Random isotopes in a harmonic chain: the zero-point energy

Atoms of mass 1 on the infinite chain have one displacement x each. A site has 2 neighbours. A bond costs ½K(x_i − x_j)², with K = 1. Independently, with probability 3/4, each atom has its mass multiplied by 1/2.
Bound the quantum ground-state energy per atom, e, with ħ = 1.

Bounds and ranges, including those in percent, are rounded outwards (lower ends down, upper ends up). Gaps and other percentages come from the printed bounds.

Let ξ = 1 or 2 be the factor on an atom's inverse mass, so that ξ_k = ⟨ξᵏ⟩ = 7/4, 13/4, 25/4, 49/4, 97/4. With D the force-constant matrix in mass-weighted coordinates, e = ½ tr √D per atom. This is 0.636588 to 0.636636 if every ξ = 1, and 0.900271 to 0.900339 if every ξ = 2. It is jointly concave in the ξ's and, as a trace norm, jointly convex in their square roots. By Jensen's inequality, the uniform crystal with ξ = 7/4 gives e ≤ 0.84219, and that with ξ = 1.717 ≤ ⟨√ξ⟩² gives e ≥ 0.83414. The latter is also the energy of two pure domains, up to rounding.

At most μ₀ = 1 mode per atom can have ω > 0. The moments μ_k = tr Dᵏ per atom are sums over closed walks on the atoms. Staying has the weight 2/m, and stepping along a bond −K/m. Using one atom j times brings a factor ξ_j:
μ₁ = 2ξ₁ = 7/2
μ₂ = 4ξ₂ + 2ξ₁² = 153/8
μ₃ = 8ξ₃ + 12ξ₁ξ₂ = 473/4
μ₄ = 16ξ₄ + 32ξ₁ξ₃ + 18ξ₂² + 4ξ₁²ξ₂ = 12415/16
μ₅ = 32ξ₅ + 80ξ₁ξ₄ + 100ξ₂ξ₃ + 20ξ₁²ξ₃ + 20ξ₁ξ₂² = 21099/4

Now 2e sums ω over the modes, and μ_k sums ω²ᵏ. By Hölder's inequality, e ≤ ½√(μ₀μ₁) ≤ 0.9355 and e ≥ ½√(μ₁³/μ₂) ≥ 0.7486. Polynomials that are nonnegative for ω ≥ 0 and have no odd power beyond ω, summed over the modes, do better:
(ω − 1)²(ω − 2.5)²(ω² + 7ω + 14.75) = ω⁶ − 17ω⁴ + 138.1875ω² − 214.375ω + 92.1875 ≥ 0, so 428.75e ≤ 92.1875μ₀ + 138.1875μ₁ − 17μ₂ + μ₃, or e ≤ 0.8606.
ω(ω − 1.5)²(ω − 2.5)²(316ω³ + 2528ω² + 7201ω + 7680) = 316ω⁸ − 5597ω⁶ + 36387.25ω⁴ − 129135.9375ω² + 108000ω ≥ 0, so 216000e ≥ 129135.9375μ₁ − 36387.25μ₂ + 5597μ₃ − 316μ₄, or e ≥ 0.7996.

Such polynomials with n double roots need the moments up to μ_2n, and the best roots are Gauss nodes. The moments are exact, from an expansion in the fluctuations of ξ with the listed number of terms.
n | μ_2n/μ_(2n−1) | terms | e ≥ | e ≤ | gap/upper bound | seconds from n − 1 to n
2 | 6.56 | 24 | 0.8039 | 0.8604 | 6.6% | 0.003
3 | 6.96 | 64 | 0.8192 | 0.8468 | 3.3% | 0.002
4 | 7.17 | 156 | 0.8256 | 0.8419 | 1.9% | 0.003
5 | 7.30 | 356 | 0.8289 | 0.8397 | 1.3% | 0.004
6 | 7.40 | 784 | 0.8308 | 0.8385 | 0.92% | 0.006
8 | 7.51 | 3536 | 0.8328 | 0.8373 | 0.54% | 0.02
10 | 7.59 | 15104 | 0.83377 | 0.83665 | 0.34% | 0.06
12 | 7.64 | 62656 | 0.83431 | 0.83634 | 0.24% | 0.2
14 | 7.68 | 255744 | 0.83464 | 0.83615 | 0.18% | 1
16 | 7.71 | 1034496 | 0.83487 | 0.83603 | 0.14% | 6
In all, 0.83487 ≤ e ≤ 0.83603.

The random mixture lies 0.05% to 0.21% above two pure domains, so zero-point motion strictly favours demixing. At other probabilities, with n = 15 or the domains for the lower bound:
probability | μ₁ | μ₂ | e ≥ | e ≤ | excess over domains
0.1 | 2.2 | 7.62 | 0.66295 (domains) | 0.66405 | at most 0.17%
0.25 | 2.5 | 10.125 | 0.70276 | 0.70423 | 0.02% to 0.25%
0.5 | 3 | 14.5 | 0.76914 | 0.77056 | 0.08% to 0.28%
0.9 | 3.8 | 22.02 | 0.87390 (domains) | 0.87498 | at most 0.13%